The best order of 8 unequal ions in a quartic well

8 classical particles move on the x axis: 5 of kind A (charge q = 2, trap energy 0.5x⁴), 2 of kind B (charge q = 3, trap energy 0.75x⁴) and 1 of kind C (charge q = 9, trap energy 2.25x⁴). A pair at distance r adds qq′/r. Find the order in the ground state, and enclose its energy E₀.

Bounds, including the cost of other orders, are rounded outwards (lower ones down, upper ones up), and the closest rival's energy down and its slack up. Percentages come from the printed bounds.

In a fixed order each pair energy is convex in x′ − x, so it lies above its tangent at trial positions, a constant force qq′/r². The particles then decouple. With G the net force on one from the others, minimizing qx⁴/4 − Gx gives E ≥ E_trial − Σ [qx⁴/4 − Gx + ¾(G⁴/q)^(1/3)] for that whole order. Take ABBAAACA at −2.345, −1.76, −1.137, −0.577, −0.077, 0.444, 1.36, 2.293. For each later particle, a row gives the distance, the pair energy and the force on that particle.
A₁ | 0.585, 10.2564, 17.532 | 1.208, 4.9669, 4.112 | 1.768, 2.2624, 1.28 | 2.268, 1.7637, 0.778 | 2.789, 1.4342, 0.514 | 3.705, 4.8583, 1.311 | 4.638, 0.8624, 0.186
B₂ | 0.623, 14.4462, 23.188 | 1.183, 5.0719, 4.287 | 1.683, 3.5651, 2.118 | 2.204, 2.7223, 1.235 | 3.12, 8.6538, 2.774 | 4.053, 1.4804, 0.365
B₃ | 0.56, 10.7143, 19.133 | 1.06, 5.6604, 5.34 | 1.581, 3.7951, 2.4 | 2.497, 10.813, 4.33 | 3.43, 1.7493, 0.51
A₄ | 0.5, 8, 16 | 1.021, 3.9177, 3.837 | 1.937, 9.2927, 4.797 | 2.87, 1.3937, 0.486
A₅ | 0.521, 7.6775, 14.736 | 1.437, 12.5261, 8.717 | 2.37, 1.6878, 0.712
A₆ | 0.916, 19.6507, 21.453 | 1.849, 2.1633, 1.17
C₇ | 0.933, 19.2926, 20.678
particle | G | qx³ | slack
A₁ | −25.713 | −25.79 | 9.1×10⁻⁵
B₂ | −16.435 | −16.355 | 0.00011
B₃ | −4.413 | −4.41 | 4.9×10⁻⁷
A₄ | −0.42 | −0.384 | 0.00031
A₅ | 0.071 | −0.001 | 0.023
A₆ | 0.099 | 0.175 | 0.0027
C₇ | 22.704 | 22.639 | 4.2×10⁻⁵
A₈ | 24.107 | 24.112 | 4.8×10⁻⁷
The rows' pair energies sum to 26.4043 + 35.9397 + 32.7321 + 22.6041 + 21.8914 + 21.814 + 19.2926, and the trap adds 45.1641. The minimum for ABBAAACA is therefore in [225.816, 225.843].

trial for ABBAAACA | lower | upper | gap/E₀
equal spacing 0.7 from −2.65, matched to the equilibrium | 145 | 238 | 41%
equilibrium rounded to 0.1 | 207 | 227 | 8.9%
equilibrium rounded to 0.01 | 225.801 | 225.845 | 0.019%
equilibrium rounded to 0.001 | 225.816 | 225.843 | 0.012%

The closest rival, ABABAACA, taken at −2.346, −1.765, −1.221, −0.666, −0.086, 0.439, 1.359, 2.292, has the unbalanced forces −0.034, 0.049, 0.012, −0.077, 0.013, 0.028, −0.014, 0.03, so it can't go below its energy less its slack, 225.962 − 0.004 = 225.958. Certifying all 84 orders (up to reflection) at their equilibria, in interval arithmetic, took 0.2 s. The table has the lowest 14 and the highest two.
rank | order | spacings | E, at least
1 | ABBAAACA | 0.58, 0.62, 0.56, 0.50, 0.52, 0.92, 0.93 | 225.8421
2 | ABABAACA | 0.58, 0.54, 0.55, 0.58, 0.53, 0.92, 0.93 | 225.962
3 | AABBAACA | 0.50, 0.54, 0.64, 0.58, 0.53, 0.92, 0.93 | 225.963
4 | AABABACA | 0.50, 0.54, 0.55, 0.58, 0.61, 0.93, 0.93 | 226.114
5 | ABAABACA | 0.58, 0.54, 0.48, 0.57, 0.61, 0.93, 0.93 | 226.159
6 | AAABBACA | 0.50, 0.47, 0.55, 0.66, 0.61, 0.93, 0.93 | 226.322
7 | ACAAABAB | 0.93, 0.91, 0.52, 0.50, 0.56, 0.54, 0.56 | 226.338
8 | ACAAAABB | 0.93, 0.91, 0.52, 0.49, 0.48, 0.54, 0.64 | 226.347
9 | AABAABCA | 0.50, 0.54, 0.55, 0.50, 0.60, 1.03, 0.93 | 226.384
10 | ABAAABCA | 0.58, 0.54, 0.47, 0.49, 0.60, 1.03, 0.93 | 226.440
11 | ACAABAAB | 0.93, 0.92, 0.52, 0.58, 0.55, 0.47, 0.56 | 226.507
12 | AAABABCA | 0.50, 0.47, 0.54, 0.58, 0.60, 1.03, 0.93 | 226.547
13 | ACABAAAB | 0.93, 0.92, 0.61, 0.57, 0.47, 0.46, 0.56 | 226.715
14 | AAAABBCA | 0.50, 0.46, 0.47, 0.56, 0.69, 1.04, 0.94 | 226.816
83 | BAAACAAB | 0.56, 0.48, 0.50, 0.94, 0.90, 0.49, 0.57 | 230.07
84 | AAAACBAB | 0.50, 0.47, 0.49, 0.93, 1.03, 0.57, 0.57 | 230.13
The first equilibrium's energy is at most 225.8422. So 225.8421 ≤ E₀ ≤ 225.8422, and the ground state is ABBAAACA. Any inequivalent order costs at least 0.11 more, about 0.049% of E₀.